Two electrons in an oblate quantum dot

Two electrons in a trap with frequencies 1, 1 and 1.8 have the relative Hamiltonian H = p² + ¼[x² + y² + 3.24z²] + λ/r on ℝ³, in oscillator units, with λ = 9. E₁ ≤ E₂ ≤ … are its singlet levels that are odd in z, with angular momentum 1 about that axis.

Bounds, including ρ, are rounded outwards (lower ones down, upper ones up). Gaps come from the printed numbers.

At λ = 0, the levels 1.8(i + ½) + (j + 1), with i odd and j = 1, 3, …, begin with 4.7 at (1, 1), 6.7 at (1, 3), 8.3 at (3, 1), 8.7 at (1, 5), 10.3 at (3, 3), 10.7 at (1, 7) and 11.9 at (5, 1). The tangent 9/r ≥ 13.5/2.98 − 4.5r²/2.98³ takes 0.6802 off each squared trap frequency, leaving modes 1.5999 and 0.5655. So E₁ ≥ 8.061 from 4.5302 + 1.5 × 1.5999 + 2 × 0.5655 and E₂ ≥ 9.192 from 4.5302 + 1.5 × 1.5999 + 4 × 0.5655.

Trial functions are rᵏ Y(l, m = 1) exp(−0.325r²), with θ the angle from the z axis and |l| ≤ k ≤ D. H sends rᵏ to [l(l + 1) − k(k + 1)]rᵏ⁻² + λrᵏ⁻¹ + (1.3k + 1.95)rᵏ + (−0.1725 + 0.56 cos²θ)rᵏ⁺², and between l = 2, 4 and 6, cos²θ has diagonal 3/7, 37/77, 27/55 and couplings √(8/147) and √(280/4719).

Levels rise with λ, and if Eₙ₊₁ ≥ ρ, a state with mean η < ρ and variance σ² proves Eₙ ≥ η − σ²/(ρ − η). So start from E₇ ≥ 11.9, and raise λ while the Ritz value of E₆ (D = 28) stays under that.
λ | Ritz values just below η | η − σ²/(ρ − η) | from here on
3.5 | 8.07, 9.66, 9.95, 11.49 | 11.8578 − (1.8×10⁻¹⁰)/(11.9 − 11.8578) | E₆ ≥ 11.857
4.5 | 6.68, 8.44, 10.02, 10.31 | 11.8132 − (7.1×10⁻¹²)/(11.857 − 11.8132) | E₅ ≥ 11.813
8.75 | 8.32, 9.96, 11.47 | 11.7736 − (1.4×10⁻¹¹)/(11.813 − 11.7736) | E₄ ≥ 11.773

At λ = 9, take ρ = 11.773. On the lowest three Ritz vectors, each negative eigenvalue μ of H − ρ against (H − ρ)² gives one of Lehmann's lower bounds ρ + 1/μ, from E₃ down. E₁'s gap is relative to its Coulomb shift 3.71.
D | functions | E₃ | E₂ | E₁ | σ² for E₁ | gap | time
4 | 4 | [8.85, 12.23] | [7.64, 11.06] | ≤ 8.547 | 0.45 | – | 6 ms
6 | 9 | [9.80, 11.73] | [8.38, 10.27] | [−0.35, 8.43] | 0.089 | 237% | 7 ms
8 | 16 | [10.56, 11.61] | [9.90, 10.08] | [8.4048, 8.4087] | 0.011 | 0.11% | 10 ms
12 | 36 | [11.501, 11.556] | [10.0435, 10.0454] | [8.407193, 8.407212] | 6.0×10⁻⁵ | 0.00051% | 20 ms
16 | 64 | [11.55399, 11.55453] | [10.0450710, 10.0450796] | [8.407206725, 8.407206774] | 1.6×10⁻⁷ | 1.3×10⁻⁶% | 30 ms
For E₁ alone, ρ = 9.192 would have served too. E₁'s trial state has weights 0.7790, 0.1973, 0.0220, 0.0016 in l = 2, 4, 6, 8, and under 0.0001 in each other l.